Positive operators on three qubits: is (A + B)² ≥ A²?

X, Y, Z are Pauli matrices, and a string is a product of them. Show that A and B are nonnegative, and decide whether (A + B)² ≥ A², as it would be for numbers.
  (a) A = 9 − 4Z₁X₂ − 2X₃ − 4X₂Z₃; B = 4 + X₁X₂ + 2Z₁X₂ + 3Z₂Z₃
  (b) A = 5 + Z₁X₂ + X₃ − 3X₂Z₃; B = 5 − 4X₁X₂ − 2Z₁X₂ − 2Z₂Z₃
  (c) A = 8 + 2Z₁X₂ − 4X₃ + 4X₂Z₃; B = 3 + X₁X₂ + Z₁X₂ + 2Z₂Z₃
  (d) A = 8 + 3Z₁X₂ + 3X₃ + 3X₂Z₃; B = 4 − X₁X₂ + 3Z₁X₂ − 2Z₂Z₃

Bounds are rounded outwards (lower ones down, upper ones up).

(a) A sum Σ aP of mutually anticommuting strings squares to Σ a², so it is at least −√(Σ a²). Splitting the terms into such groups,
  −2X₃ − 4X₂Z₃ ≥ −√(4 + 16) = −2√5
  −4Z₁X₂ ≥ −4
and A ≥ 5 − 2√5 ≥ 0.52. Likewise
  X₁X₂ + 2Z₁X₂ + 3Z₂Z₃ ≥ −√(1 + 4 + 9) = −√14
and B ≥ 4 − √14 ≥ 0.25. If A and B commuted, that would settle it. But AB − BA = −8iY₁ + 24iZ₁Y₂Z₃ + 12iZ₂Y₃ + 24iY₂.

Anticommuting pairs drop out of the symmetric product: AB + BA = 56 + 4Z₁X₂ − 4X₁X₂X₃ − 8Z₁X₂X₃ − 16X₃ − 8X₁Z₃ − 16Z₁Z₃ − 32X₂Z₃ + 18X₁X₂ + 54Z₂Z₃, and B² = 30 + 8X₁X₂ + 16Z₁X₂ + 24Z₂Z₃. The question is whether M = (A + B)² − A² = AB + BA + B² = 86 + 2H is nonnegative, where H = 10Z₁X₂ − 2X₁X₂X₃ − 4Z₁X₂X₃ − 8X₃ − 4X₁Z₃ − 8Z₁Z₃ − 16X₂Z₃ + 13X₁X₂ + 39Z₂Z₃.

Take the state (unnormalized, with Z = 1 on ↑):
  |↑↑↓⟩ + 6|↑↓↑⟩ + |↑↓↓⟩ − |↓↑↑⟩ − 5|↓↑↓⟩ + |↓↓↑⟩ on sites 1, 2 and 3, with ⟨X₃⟩ = ⟨X₁Z₃⟩ = ⟨Z₁X₂X₃⟩ = 22/65, ⟨X₁X₂⟩ = −22/65, ⟨Z₁X₂⟩ = 4/65, ⟨Z₁Z₃⟩ = 57/65, ⟨X₂Z₃⟩ = −4/65, ⟨Z₂Z₃⟩ = −61/65, ⟨X₁X₂X₃⟩ = −12/13
This gives ⟨H⟩ = 10·(4/65) − 2·(−12/13) − 4·(22/65) − 8·(22/65) − 4·(22/65) − 8·(57/65) − 16·(−4/65) + 13·(−22/65) + 39·(−61/65) = −3249/65 ≤ −49.9846. Then ⟨M⟩ = 86 + 2·(−3249/65) = −908/65 ≤ −13.9692, so the inequality is false. M's least eigenvalue (uncertified) is about −14.671.

(b) Grouping the terms,
  X₃ − 3X₂Z₃ ≥ −√(1 + 9) = −√10
  Z₁X₂ ≥ −1
and A ≥ 4 − √10 ≥ 0.83. Likewise
  −4X₁X₂ − 2Z₁X₂ − 2Z₂Z₃ ≥ −√(16 + 4 + 4) = −2√6
and B ≥ 5 − 2√6 ≥ 0.10. But AB − BA = −8iY₁ + 4iZ₁Y₂Z₃ + 4iZ₂Y₃ − 12iY₂.

Now AB + BA = 46 − 10Z₁X₂ − 8X₁X₂X₃ − 4Z₁X₂X₃ + 10X₃ + 24X₁Z₃ + 12Z₁Z₃ − 30X₂Z₃ − 40X₁X₂ − 20Z₂Z₃, and B² = 49 − 40X₁X₂ − 20Z₁X₂ − 20Z₂Z₃. The question is whether M = AB + BA + B² = 95 + 2H is nonnegative, where H = −15Z₁X₂ − 4X₁X₂X₃ − 2Z₁X₂X₃ + 5X₃ + 12X₁Z₃ + 6Z₁Z₃ − 15X₂Z₃ − 40X₁X₂ − 20Z₂Z₃.

Take these blocks side by side:
  5|↑↓⟩ + 3|↓↑⟩ − |↓↓⟩ on sites 1 and 2, with ⟨X₁⟩ = −2/7, ⟨Z₁⟩ = 3/7, ⟨X₂⟩ = −6/35, ⟨Z₂⟩ = −17/35, ⟨X₁X₂⟩ = 6/7, ⟨Z₁X₂⟩ = 6/35
  |↓⟩ on site 3, with ⟨X₃⟩ = 0, ⟨Z₃⟩ = −1
A term's mean is the product of its parts' means in the blocks. This gives ⟨H⟩ = −15·(6/35) + 12·(−2/7)·(−1) + 6·(3/7)·(−1) − 15·(−6/35)·(−1) − 40·(6/7) − 20·(−17/35)·(−1) = −338/7 ≤ −48.2857. Then ⟨M⟩ = 95 + 2·(−338/7) = −11/7 ≤ −1.5714, so the inequality is false. M's least eigenvalue is about −1.814.

(c) Grouping the terms,
  −4X₃ + 4X₂Z₃ ≥ −√(16 + 16) = −4√2
  2Z₁X₂ ≥ −2
and A ≥ 6 − 4√2 ≥ 0.34. Likewise
  X₁X₂ + Z₁X₂ + 2Z₂Z₃ ≥ −√(1 + 1 + 4) = −√6
and B ≥ 3 − √6 ≥ 0.55. But AB − BA = 4iY₁ − 8iZ₁Y₂Z₃ + 16iZ₂Y₃ − 16iY₂.

Now AB + BA = 52 + 28Z₁X₂ − 8X₁X₂X₃ − 8Z₁X₂X₃ − 24X₃ + 8X₁Z₃ + 8Z₁Z₃ + 24X₂Z₃ + 16X₁X₂ + 32Z₂Z₃, and B² = 15 + 6X₁X₂ + 6Z₁X₂ + 12Z₂Z₃. The question is whether M = AB + BA + B² = 67 + 2H is nonnegative, where H = 17Z₁X₂ − 4X₁X₂X₃ − 4Z₁X₂X₃ − 12X₃ + 4X₁Z₃ + 4Z₁Z₃ + 12X₂Z₃ + 11X₁X₂ + 22Z₂Z₃.

Take the state:
  4|↑↑↑⟩ + 3|↑↑↓⟩ − 7|↑↓↑⟩ − 2|↑↓↓⟩ + |↓↑↑⟩ + |↓↑↓⟩ on sites 1, 2 and 3, with ⟨X₃⟩ = 27/40, ⟨X₁X₂⟩ = ⟨X₁X₂X₃⟩ = −9/40, ⟨X₁Z₃⟩ = 1/40, ⟨Z₁X₂⟩ = −17/20, ⟨Z₁Z₃⟩ = 13/20, ⟨X₂Z₃⟩ = −11/20, ⟨Z₂Z₃⟩ = −19/40, ⟨Z₁X₂X₃⟩ = −29/40
This gives ⟨H⟩ = 17·(−17/20) − 4·(−9/40) − 4·(−29/40) − 12·(27/40) + 4·(1/40) + 4·(13/20) + 12·(−11/20) + 11·(−9/40) + 22·(−19/40) = −35.575. Then ⟨M⟩ = 67 + 2·(−35.575) = −4.15, so the inequality is false. M's least eigenvalue is about −4.539.

(d) Grouping the terms,
  3X₃ + 3X₂Z₃ ≥ −√(9 + 9) = −3√2
  3Z₁X₂ ≥ −3
and A ≥ 5 − 3√2 ≥ 0.75. Likewise
  −X₁X₂ + 3Z₁X₂ − 2Z₂Z₃ ≥ −√(1 + 9 + 4) = −√14
and B ≥ 4 − √14 ≥ 0.25. But AB − BA = −6iY₁ + 12iZ₁Y₂Z₃ + 12iZ₂Y₃ + 12iY₂.

Now AB + BA = 82 + 72Z₁X₂ − 6X₁X₂X₃ + 18Z₁X₂X₃ + 24X₃ − 6X₁Z₃ + 18Z₁Z₃ + 24X₂Z₃ − 16X₁X₂ − 32Z₂Z₃, and B² = 30 − 8X₁X₂ + 24Z₁X₂ − 16Z₂Z₃. The question is whether M = AB + BA + B² = 112 + 6H is nonnegative, where H = 16Z₁X₂ − X₁X₂X₃ + 3Z₁X₂X₃ + 4X₃ − X₁Z₃ + 3Z₁Z₃ + 4X₂Z₃ − 4X₁X₂ − 8Z₂Z₃.

Take these blocks side by side:
  |↑↑⟩ + 4|↓↑⟩ + 6|↓↓⟩ on sites 1 and 2, with ⟨X₁⟩ = 8/53, ⟨Z₁⟩ = −51/53, ⟨X₂⟩ = 48/53, ⟨Z₂⟩ = −19/53, ⟨X₁X₂⟩ = 12/53, ⟨Z₁X₂⟩ = −48/53
  |↑⟩ − 5|↓⟩ on site 3, with ⟨X₃⟩ = −5/13, ⟨Z₃⟩ = −12/13
This gives ⟨H⟩ = 16·(−48/53) − (12/53)·(−5/13) + 3·(−48/53)·(−5/13) + 4·(−5/13) − (8/53)·(−12/13) + 3·(−51/53)·(−12/13) + 4·(48/53)·(−12/13) − 4·(12/53) − 8·(−19/53)·(−12/13) ≤ −18.9898. Then ⟨M⟩ ≤ 112 + 6·(−18.9898) = −1.9388, so the inequality is false. M's least eigenvalue is about −2.697.